Adsorbed layer on the Lieb lattice, with V₁, V₂, V₃′, V₃″, ε_A and ε_B

The infinite Lieb lattice consists of the integer points (x, y) with no odd coordinate (type A) or one (type B), with metric R² = x² + y². Each site has an occupation n = 0 or 1, and H = Σ V nᵢnⱼ, counting each pair once, with couplings labelled by symmetry class. A particle also costs ε_A on type A and ε_B on type B. The particles model adatoms on the top (A) and bridge (B) sites of an fcc(100) face, ignoring any lower symmetry of the substrate.

class | R² | example | pairs per site
1 | 1 | (0,0) to (1,0), A–B | 4/3
2 | 2 | (1,0) to (0,1), B–B | 4/3
3′ | 4 | (−1,0) to (1,0), B–B, a site at its midpoint | 2/3
3″ | 4 | (0,1) to (2,1), B–B, no site at its midpoint | 2/3

Bound the least energy per site E₀ at each coverage θ from 0 to 1, for (V₁, V₂, V₃′, V₃″, ε_A, ε_B) = (12, 2, 1, 2, 8, 0), (10, 3, −8, 9, 0, 2), (20, 14, −10, 7, 0, 10), (12, 6, 12, 10, 3, 0), (20, 1, 3, 6, 8, 0) and (6, 4, 2, −3, 4, 0).

With spatial averages θ = ⟨n⟩ and P = ⟨nᵢnⱼ⟩, the energy per site is E = (4/3)V₁P₁ + (4/3)V₂P₂ + (2/3)V₃′P₃′ + (2/3)V₃″P₃″ + (1/3)ε_A θ_A + (2/3)ε_B θ_B. An inequality that holds in every state of a small cluster can be averaged over all the cluster's symmetry images. That makes it a linear constraint on these moments in any configuration, periodic or not. Below, a, b, c, … are the values on a cluster's sites, in order, and brackets give the classes of their pairs. Coexisting domains of two structures attain the chord between their points (θ, E). Kanamori's method proves a chord to be E₀ by writing E minus the chord as a sum of nonnegative terms. Overall θ = (θ_A + 2θ_B)/3.

For (12, 2, 1, 2, 8, 0), E = (8/3)θ_A + 16P₁ + (8/3)P₂ + (2/3)P₃′ + (4/3)P₃″. A search of periodic cells suggests these structures, with moments (θ_A, θ_B, P₁, P₂, P₃′, P₃″):
I: the empty lattice; (0, 0, 0, 0, 0, 0); θ = 0, E = 0
II: particles only at (0,1), with periods (2,2), (2,−2) (6-site √2×√2 cell); (0, 1/4, 0, 0, 0, 0); θ = 1/6, E = 0
III: particles only where x − y ≡ 1 mod 4 (6-site √2×√2 cell); (0, 1/2, 0, 1/4, 0, 0); θ = 1/3, E = 2/3
IV: particles only at (1,0), (0,1), (0,3), with periods (2,2), (2,−2) (6-site √2×√2 cell); (0, 3/4, 0, 1/2, 1/2, 1/2); θ = 1/2, E = 7/3
V: vacancies on type A and particles on type B; (0, 1, 0, 1, 1, 1); θ = 2/3, E = 14/3
VI: the full lattice; (1, 1, 1, 1, 1, 1); θ = 1, E = 70/3

Chord I–II is exact, as E = (8/3)θ_A + 16P₁ + (8/3)P₂ + (2/3)P₃′ + (4/3)P₃″ ≥ 0.
On the square a (1,0), b (0,1), c (2,1), d (1,2) [types BBBB; ab, ac, bd, cd in class 2; ad, bc in 3″], the integer N = a+b+c+d has ⟨N⟩ = 4θ_B and ⟨N²⟩ = 4θ_B + 8P₂ + 4P₃″, so (N−1)(N−2) ≥ 0 gives L₁ = 1 − 4θ_B + 4P₂ + 2P₃″ ≥ 0.
Chord II–III is exact, as E − (4θ − 2/3) = (2/3)L₁ + (4/3)θ_A + 16P₁ + (2/3)P₃′ ≥ 0.
On the straight row a (−1,0), b (0,0), c (1,0) [types BAB; ab, bc in 1; ac in 3′], (a+b+c−1)(a+b+c−2) ≥ 0 gives L₂ = 1 − θ_A − 2θ_B + 2P₁ + P₃′ ≥ 0.
On the sites of L₁, N = a+b+c+d has ⟨N⟩ = 4θ_B and ⟨N²⟩ = 4θ_B + 8P₂ + 4P₃″, so (N−2)(N−3) ≥ 0 gives L₃ = 3 − 8θ_B + 4P₂ + 2P₃″ ≥ 0.
Chord III–IV is exact, as E − (10θ − 8/3) = (2/3)L₂ + (2/3)L₃ + (44/3)P₁ ≥ 0.
On (0,1), (2,1) [types BB; in class 3″], L₄ = ⟨(1−a)(1−b)⟩ = 1 − 2θ_B + P₃″ ≥ 0.
On (0,0), (1,0), (0,1) [types ABB; ab, ac in 1; bc in 2], (a+b+c−1)(a+b+c−2) ≥ 0 gives L₅ = 1 − θ_A − 2θ_B + 2P₁ + P₂ ≥ 0.
Chord IV–V is exact, as E − (14θ − 14/3) = (2/3)L₂ + (4/3)L₄ + (8/3)L₅ + (4/3)θ_A + (28/3)P₁ ≥ 0.
On (0,0), (1,0) [types AB; in class 1], L₆ = ⟨(1−a)(1−b)⟩ = 1 − θ_A − θ_B + P₁ ≥ 0.
On (−1,0), (1,0) [types BB; in class 3′], L₇ = ⟨(1−a)(1−b)⟩ = 1 − 2θ_B + P₃′ ≥ 0.
On (1,0), (0,1) [types BB; in class 2], L₈ = ⟨(1−a)(1−b)⟩ = 1 − 2θ_B + P₂ ≥ 0.
Chord V–VI is exact, as E − (56θ − 98/3) = (4/3)L₄ + 16L₆ + (2/3)L₇ + (8/3)L₈ + 12(1 − θ_B) ≥ 0.

So at chemical potential μ the ground state has θ = 1/6 for 0 < μ < 4, θ = 1/3 for 4 < μ < 10, θ = 1/2 for 10 < μ < 14 and θ = 2/3 for 14 < μ < 56. A linear program at fixed θ also bounds E₀, starting from the range that the one-site moments leave each term alone (Fréchet's inequalities). The table gives its bound at the θ of II, III, IV and V as larger clusters are admitted, and the worst gap there, relative to the 170/27 by which V beats a random arrangement with the same θ, which has E = 296/27.

θ | 1/6 | 1/3 | 1/2 | 2/3 | gap
each term alone (Fréchet) | 0 | 0 | 4/3 | 14/3 | 16%
plus L on ≤ 3 sites | 0 | 0 | 7/3 | 14/3 | 11%
plus L on ≤ 4 sites | 0 | 2/3 | 7/3 | 14/3 | 0

For (10, 3, −8, 9, 0, 2), E = (4/3)θ_B + (40/3)P₁ + 4P₂ − (16/3)P₃′ + 6P₃″. The candidates are:
I: θ = 0, E = 0
VII: particles only at (1,0), with periods (2,0), (0,4) (6-site cell); (0, 1/4, 0, 0, 1/4, 0); θ = 1/6, E = −1
VIII: particles only at (0,0), (2,1), (1,2), (3,2), (2,3), with periods (4,0), (0,4) (12-site 2×2 cell); (1/4, 1/2, 0, 1/4, 1/2, 0); θ = 5/12, E = −1
IX: vacancies only at (0,0), (2,1), (1,2), (3,2), (2,3), with periods (4,0), (0,4) (12-site 2×2 cell); (3/4, 1/2, 1/4, 1/4, 1/2, 0); θ = 7/12, E = 7/3
X: vacancies only where 2x + y ≡ 0 mod 4 (6-site cell); (1/2, 3/4, 1/4, 1/2, 3/4, 1/2); θ = 2/3, E = 16/3
XI: vacancies only at (1,0), with periods (2,0), (0,4) (6-site cell); (1, 3/4, 3/4, 1/2, 3/4, 1/2); θ = 5/6, E = 12
VI: θ = 1, E = 58/3

On the sites of L₇, L₉ = ⟨a(1−b)⟩ = θ_B − P₃′ ≥ 0.
Chord I–VII is exact, as E + 6θ = (16/3)L₉ + 2θ_A + (40/3)P₁ + 4P₂ + 6P₃″ ≥ 0.
Chord VII–VIII is exact, as E + 1 = L₁ + (16/3)L₉ + (40/3)P₁ + 4P₃″ ≥ 0.
On (1,0), (0,1), (2,1) [types BBB; ab, ac in 2; bc in 3″], (b+c−a)(b+c−a−1) ≥ 0 gives L₁₀ = θ_B − 2P₂ + P₃″ ≥ 0.
Chord VIII–IX is exact, as E − (20θ − 28/3) = (8/9)L₃ + (20/3)L₅ + (16/3)L₉ + (28/9)L₁₀ + (10/9)P₃″ ≥ 0.
Chord IX–X is exact, as E − (36θ − 56/3) = (2/3)L₃ + (14/3)L₄ + (4/3)L₅ + (32/3)L₆ + (16/3)L₉ ≥ 0.
Chord X–XI is exact, as E − (40θ − 64/3) = (2/3)L₃ + (14/3)L₄ + (40/3)L₆ + (4/3)L₈ + (16/3)L₉ ≥ 0.
Chord XI–VI is exact, as E − (44θ − 74/3) = 6L₄ + (40/3)L₆ + 4L₈ + (16/3)L₉ + (4/3)(1 − θ_A) ≥ 0.
So θ = 1/6 for −6 < μ < 0, θ = 5/12 for 0 < μ < 20, θ = 7/12 for 20 < μ < 36, θ = 2/3 for 36 < μ < 40 and θ = 5/6 for 40 < μ < 44.

For (20, 14, −10, 7, 0, 10), E = (20/3)θ_B + (80/3)P₁ + (56/3)P₂ − (20/3)P₃′ + (14/3)P₃″. The candidates are:
I: θ = 0, E = 0
XII: particles on type A and vacancies on type B; (1, 0, 0, 0, 0, 0); θ = 1/3, E = 0
XIII: particles only at (0,0), (1,0), (0,2), with periods (2,0), (0,4) (6-site cell); (1, 1/4, 1/4, 0, 1/4, 0); θ = 1/2, E = 20/3
XIV: vacancies only where y ≡ 1 mod 2 (3-site cell); (1, 1/2, 1/2, 0, 1/2, 1/2); θ = 2/3, E = 47/3
XI: θ = 5/6, E = 95/3
VI: θ = 1, E = 50

Chord I–XII is exact, as E = (20/3)L₉ + (80/3)P₁ + (56/3)P₂ + (14/3)P₃″ ≥ 0.
Chord XII–XIII is exact, as E − (40θ − 40/3) = (40/3)L₅ + (20/3)L₉ + (16/3)P₂ + (14/3)P₃″ ≥ 0.
Chord XIII–XIV is exact, as E − (54θ − 61/3) = (7/3)L₁ + (28/3)L₅ + 8L₆ + (20/3)L₉ + (2/3)(1 − θ_A) ≥ 0.
Chord XIV–XI is exact, as E − (96θ − 145/3) = (7/3)L₃ + (80/3)L₆ + (28/3)L₈ + (20/3)L₉ + (16/3)(1 − θ_A) ≥ 0.
Chord XI–VI is exact, as E − (110θ − 60) = (14/3)L₄ + (80/3)L₆ + (56/3)L₈ + (20/3)L₉ + 10(1 − θ_A) ≥ 0.
So θ = 1/3 for 0 < μ < 40, θ = 1/2 for 40 < μ < 54, θ = 2/3 for 54 < μ < 96 and θ = 5/6 for 96 < μ < 110.

For (12, 6, 12, 10, 3, 0), E = θ_A + 16P₁ + 8P₂ + 8P₃′ + (20/3)P₃″. The candidates are:
I: θ = 0, E = 0
II: θ = 1/6, E = 0
XII: θ = 1/3, E = 1
XV: particles only at (0,0), (1,0), (0,2), with periods (2,2), (2,−2) (6-site √2×√2 cell); (1, 1/4, 1/4, 0, 0, 0); θ = 1/2, E = 5
XVI: vacancies only where x − y ≡ 1 mod 4 (6-site √2×√2 cell); (1, 1/2, 1/2, 1/4, 0, 0); θ = 2/3, E = 11
XVII: vacancies only at (0,1), with periods (2,2), (2,−2) (6-site √2×√2 cell); (1, 3/4, 3/4, 1/2, 1/2, 1/2); θ = 5/6, E = 73/3
VI: θ = 1, E = 119/3

Chord I–II is exact, as E = θ_A + 16P₁ + 8P₂ + 8P₃′ + (20/3)P₃″ ≥ 0.
On the centred square a (0,−1), b (−1,0), c (0,0), d (1,0), e (0,1) [types BBABB; ac, bc, cd, ce in 1; ab, ad, be, de in 2; ae, bd in 3′], N = a+b+c+d+e has ⟨N⟩ = θ_A + 4θ_B and ⟨N²⟩ = θ_A + 4θ_B + 8P₁ + 8P₂ + 4P₃′, so (N−1)(N−2) ≥ 0 gives L₁₁ = 1 − θ_A − 4θ_B + 4P₁ + 4P₂ + 2P₃′ ≥ 0.
Chord II–XII is exact, as E − (6θ − 1) = L₁₁ + 12P₁ + 4P₂ + 6P₃′ + (20/3)P₃″ ≥ 0.
Chord XII–XV is exact, as E − (24θ − 7) = 6L₂ + L₁₁ + 4P₂ + (20/3)P₃″ ≥ 0.
Chord XV–XVI is exact, as E − (36θ − 13) = 2L₁ + 8L₂ + 3(1 − θ_A) + (8/3)P₃″ ≥ 0.
Chord XVI–XVII is exact, as E − (80θ − 127/3) = 2L₃ + (8/3)L₄ + 16L₆ + 8L₇ + (29/3)(1 − θ_A) ≥ 0.
Chord XVII–VI is exact, as E − (92θ − 157/3) = (20/3)L₄ + 16L₆ + 8L₇ + 8L₈ + (41/3)(1 − θ_A) ≥ 0.
So θ = 1/6 for 0 < μ < 6, θ = 1/3 for 6 < μ < 24, θ = 1/2 for 24 < μ < 36, θ = 2/3 for 36 < μ < 80 and θ = 5/6 for 80 < μ < 92.

For (20, 1, 3, 6, 8, 0), E = (8/3)θ_A + (80/3)P₁ + (4/3)P₂ + 2P₃′ + 4P₃″. The candidates are:
I: θ = 0, E = 0
II: θ = 1/6, E = 0
III: θ = 1/3, E = 1/3
XVIII: particles only at (0,0), (2,1), (1,2), (3,2), (0,3), with periods (4,0), (2,4) (12-site cell); (1/4, 1/2, 0, 1/4, 3/8, 0); θ = 5/12, E = 7/4
XIX: particles only at (0,0), (3,0), (2,1), (1,2), (3,2), (0,3), (0,5), with periods (4,−2), (2,4) (15-site √5×√5 cell); (1/5, 3/5, 0, 2/5, 2/5, 1/5); θ = 7/15, E = 8/3
V: θ = 2/3, E = 22/3
VI: θ = 1, E = 110/3

Chord I–II is exact, as E = (8/3)θ_A + (80/3)P₁ + (4/3)P₂ + 2P₃′ + 4P₃″ ≥ 0.
Chord II–III is exact, as E − (2θ − 1/3) = (1/3)L₁ + 2θ_A + (80/3)P₁ + 2P₃′ + (10/3)P₃″ ≥ 0.
On the sites of L₁₁, N = a+b+2c+d+e has ⟨N⟩ = 2θ_A + 4θ_B and ⟨N²⟩ = 4θ_A + 4θ_B + 16P₁ + 8P₂ + 4P₃′, so (N−2)(N−3) ≥ 0 gives L₁₂ = 3 − 3θ_A − 8θ_B + 8P₁ + 4P₂ + 2P₃′ ≥ 0.
Chord III–XVIII is exact, as E − (17θ − 16/3) = (1/3)L₃ + (4/3)L₄ + 2L₁₀ + L₁₂ + (56/3)P₁ ≥ 0.
Chord XVIII–XIX is exact, as E − ((55/3)θ − 53/9) = (22/9)L₄ + (4/9)L₅ + (14/9)L₁₀ + L₁₂ + (160/9)P₁ ≥ 0.
Chord XIX–V is exact, as E − ((70/3)θ − 74/9) = 2L₂ + (28/9)L₄ + (28/9)L₅ + (8/9)L₁₀ + (148/9)P₁ ≥ 0.
Chord V–VI is exact, as E − (88θ − 154/3) = 4L₄ + (80/3)L₆ + 2L₇ + (4/3)L₈ + (52/3)(1 − θ_B) ≥ 0.
So θ = 1/6 for 0 < μ < 2, θ = 1/3 for 2 < μ < 17, θ = 5/12 for 17 < μ < 55/3, θ = 7/15 for 55/3 < μ < 70/3 and θ = 2/3 for 70/3 < μ < 88.

For (6, 4, 2, −3, 4, 0), E = (4/3)θ_A + 8P₁ + (16/3)P₂ + (4/3)P₃′ − 2P₃″. The candidates are:
I: θ = 0, E = 0
XX: particles only where y ≡ 1 mod 4 (6-site cell); (0, 1/4, 0, 0, 0, 1/4); θ = 1/6, E = −1/2
XXI: particles only where y ≡ 1 mod 2 (3-site cell); (0, 1/2, 0, 0, 1/2, 1/2); θ = 1/3, E = −1/3
XXII: particles only at (1,0), (0,1), (1,2), with periods (2,0), (0,4) (6-site cell); (0, 3/4, 0, 1/2, 1/2, 3/4); θ = 1/2, E = 11/6
V: θ = 2/3, E = 14/3
XXIII: vacancies only where y ≡ 1 mod 4 (6-site cell); (1, 3/4, 3/4, 1/2, 1/2, 3/4); θ = 5/6, E = 55/6
VI: θ = 1, E = 14

On the sites of L₄, L₁₃ = ⟨b(1−a)⟩ = θ_B − P₃″ ≥ 0.
Chord I–XX is exact, as E + 3θ = 2L₁₃ + (7/3)θ_A + 8P₁ + (16/3)P₂ + (4/3)P₃′ ≥ 0.
Chord XX–XXI is exact, as E − (θ − 2/3) = (2/3)L₁₁ + 2L₁₃ + (5/3)θ_A + (16/3)P₁ + (8/3)P₂ ≥ 0.
Chord XXI–XXII is exact, as E − (13θ − 14/3) = L₅ + (5/3)L₈ + (2/3)L₁₂ + 2L₁₃ + (2/3)P₁ ≥ 0.
On the sites of L₁₁, N = a+b+c+d+e has ⟨N⟩ = θ_A + 4θ_B and ⟨N²⟩ = θ_A + 4θ_B + 8P₁ + 8P₂ + 4P₃′, so (N−3)(N−4) ≥ 0 gives L₁₄ = 6 − 3θ_A − 12θ_B + 4P₁ + 4P₂ + 2P₃′ ≥ 0.
Chord XXII–V is exact, as E − (17θ − 20/3) = (8/3)L₅ + 2L₁₃ + (2/3)L₁₄ + (1/3)θ_A ≥ 0.
Chord V–XXIII is exact, as E − (27θ − 40/3) = (20/3)L₆ + (2/3)L₇ + 4L₈ + 2L₁₃ + (1/3)L₁₄ ≥ 0.
Chord XXIII–VI is exact, as E − (29θ − 15) = 8L₆ + (4/3)L₇ + (16/3)L₈ + 2L₁₃ + (1/3)(1 − θ_A) ≥ 0.
So θ = 1/6 for −3 < μ < 1, θ = 1/3 for 1 < μ < 13, θ = 1/2 for 13 < μ < 17, θ = 2/3 for 17 < μ < 27 and θ = 5/6 for 27 < μ < 29.

The searches whose results were kept took 0.03 s, with candidate clusters and inequalities already listed.